Contact forces on a line: energy bounds for ABC with masses 2 : 1 : 3

Particles on a continuous line, at zero total momentum, have H = Σpᵢ²/2mᵢ − Σgᵢⱼ δ(xᵢ − xⱼ), with ħ = 1, masses m_A = 2, m_B = 1 and m_C = 3, and couplings g_AC = 3, g_BC = 0 and g_AB = 1, 2 or 5. Bound the bottom E of the spectrum of ABC, and test its stability.

Bounds given as decimals are rounded outwards (lower ones down, upper ones up), and decimal values of ε down. Percentages come from the printed numbers.

Pairs. If the kinetic energy is shared out as Σaᵢⱼpᵢⱼ², with pᵢⱼ conjugate to xᵢ − xⱼ, each attractive pair contributes at least −g²/4a. With μ the reduced mass, the naive a = 1/(4μ) drops the pairs' overall motion, and Hall and Post's a = (mᵢ + mⱼ)/(2μΣm) does not. Their optimized version also mixes spectators' momenta into each pᵢⱼ (particles are numbered alphabetically). Percentages are gaps to the best upper bound, relative to its size.
For g_AB = 1, the attractive pairs AB and AC get a = (3/8, 5/24) and E ≥ −2/3 − 54/5 = −172/15 (98%), or a = (3/8, 25/72) and E ≥ −2/3 − 162/25 = −536/75 (23%). With p₁₂ = (p₁ − p₂)/2 + (159/337)p₃ and p₁₃ = (p₁ − p₃)/2 − (1/17)p₂, the shares can be a = (0.61912, 0.41617), rounded down, and E ≥ −5.811 (0.38%).
For g_AB = 2, the attractive pairs AB and AC get a = (3/8, 5/24) and E ≥ −8/3 − 54/5 = −202/15 (95%), or a = (3/8, 25/72) and E ≥ −8/3 − 162/25 = −686/75 (33%). With p₁₂ = (p₁ − p₂)/2 + (93/223)p₃ and p₁₃ = (p₁ − p₃)/2 + (1/39)p₂, the shares can be a = (0.6570, 0.4121), rounded down, and E ≥ −6.982 (1.3%).
For g_AB = 5, the attractive pairs AB and AC get a = (3/8, 5/24) and E ≥ −50/3 − 54/5 = −412/15 (94%), or a = (3/8, 25/72) and E ≥ −50/3 − 162/25 = −1736/75 (63%). With p₁₂ = (p₁ − p₂)/2 + (13/44)p₃ and p₁₃ = (p₁ − p₃)/2 + (4/17)p₂, the shares can be a = (0.7227, 0.3863), rounded down, and E ≥ −14.48 (2.1%).

Orderings. Cut space into the orderings of the particles, and split each contact's g into shares y and y′ for the two orderings that meet there. In one ordering, give the particles numbers u that step up by y from left to right. Completing the squares |∂ᵢΨ + 2mᵢuᵢΨ|², with Σmu shifted to 0, absorbs those shares and leaves the energy ε = −2[Σmu² − (Σmu)²/Σm], so E ≥ min ε. One choice is y = g/2. Another is Barta's, 2mᵢuᵢ = −∂ᵢ ln ψ for ψ = exp(−Σκᵢⱼ|xᵢ − xⱼ|) with κ = μg, and then ε is ψ's local energy. Mirror images are counted together.
For g_AB = 1, κ = 2/3 (AB), 18/5 (AC) and 0 (BC).
ordering | ε for y = g/2 | 2mu from ψ | its ε
ABC | −2/3 | −64/15, 2/3, 18/5 | −104/15
ACB | −6 | −64/15, 18/5, 2/3 | −104/15
BAC | −26/3 | −2/3, −44/15, 18/5 | −68/15
Halving is limited by BAC, where u = (0, 1/2, 2) and E ≥ −2[25/2 − 7²/6] = −26/3 (50%). Barta's choice is limited by ABC, and gives E ≥ −104/15 (20%).
For g_AB = 2, κ = 4/3 (AB), 18/5 (AC) and 0 (BC).
ordering | ε for y = g/2 | 2mu from ψ | its ε
ABC | −8/3 | −74/15, 4/3, 18/5 | −137/15
ACB | −6 | −74/15, 18/5, 4/3 | −137/15
BAC | −137/12 | −4/3, −34/15, 18/5 | −13/3
Halving is limited by BAC, where u = (0, 1, 5/2) and E ≥ −2[83/4 − (19/2)²/6] = −137/12 (66%). Barta's choice is limited by ABC, and gives E ≥ −137/15 (33%).
For g_AB = 5, κ = 10/3 (AB), 18/5 (AC) and 0 (BC).
ordering | ε for y = g/2 | 2mu from ψ | its ε
ABC | −50/3 | −104/15, 10/3, 18/5 | −296/15
ACB | −6 | −104/15, 18/5, 10/3 | −296/15
BAC | −74/3 | −10/3, −4/15, 18/5 | −116/15
Halving is limited by BAC, where u = (0, 5/2, 4) and E ≥ −2[121/2 − 17²/6] = −74/3 (74%). Barta's choice is limited by ABC, and gives E ≥ −296/15 (39%).

Best shares. Maximizing min ε, with y + y′ ≥ g at each contact, is a convex problem, whose solution is rounded here. The last column compares its multipliers with the orderings' probabilities in the best one-term trial state, each rounded so that they add up to 1. For g_AB = 1:
ordering | y | ε | probability
ABC | 1.339, 0.175 | −5.811 | 0.103 / 0.089
ACB | 1.514, −0.175 | −5.811 | 0.460 / 0.444
BAC | −0.339, 1.486 | −5.809 | 0.437 / 0.467
So E ≥ −5.811, and with six decimals in y, E ≥ −5.810 (0.36%, 0.04 s).
For g_AB = 2:
ordering | y | ε | probability
ABC | 1.71, −0.13 | −6.960 | 0.177 / 0.149
ACB | 1.58, 0.13 | −6.960 | 0.422 / 0.396
BAC | 0.29, 1.42 | −7.013 | 0.401 / 0.455
So E ≥ −7.013, and with six decimals in y, E ≥ −6.981 (1.3%, 0.01 s).
For g_AB = 5:
ordering | y | ε | probability
ABC | 2.89, −0.88 | −14.43 | 0.290 / 0.259
ACB | 2.02, 0.88 | −14.55 | 0.326 / 0.287
BAC | 2.11, 0.98 | −14.44 | 0.384 / 0.454
So E ≥ −14.55, and with six decimals in y, E ≥ −14.47 (2.0%, 0.02 s).

Upper bounds. The state exp(−Σ c × gap between neighbours) is continuous if each rate c depends only on the two groups that the gap separates, and an ordering then has weight Π1/c, as does its mirror image.
For g_AB = 1, ψ has c = 64/15 (A|BC), 2/3 (B|AC) and 18/5 (C|AB), and the weighted mean of its ε gives E ≤ −86/15. Rates (4.1, 0.78, 3.9) give −5.775, and a sum of six such terms gives −5.789 (1.2 s).
For g_AB = 2, ψ has c = 74/15 (A|BC), 4/3 (B|AC) and 18/5 (C|AB), and the weighted mean of its ε gives E ≤ −101/15. Rates (4.6, 1.5, 4) give −6.841, and a sum of six such terms gives −6.892 (0.6 s).
For g_AB = 5, ψ has c = 104/15 (A|BC), 10/3 (B|AC) and 18/5 (C|AB), and the weighted mean of its ε gives E ≤ −206/15. Rates (6.5, 3.7, 4.1) give −14.02, and a sum of six such terms gives −14.18 (0.7 s).

Result. The same method bounds the fragments, whose energies are the break-up thresholds. For g_AB = 1, −5.810 ≤ E ≤ −5.789. The thresholds obey E(AC) ≥ −27/5, E(AB) ≥ −1/3 and E(BC) ≥ 0, so ABC is stable by at least 0.38. For g_AB = 2, −6.981 ≤ E ≤ −6.892. The thresholds obey E(AC) ≥ −27/5, E(AB) ≥ −4/3 and E(BC) ≥ 0, so ABC is stable by at least 1.4. For g_AB = 5, −14.47 ≤ E ≤ −14.18. The thresholds obey E(AB) ≥ −25/3, E(AC) ≥ −27/5 and E(BC) ≥ 0, so ABC is stable by at least 5.8.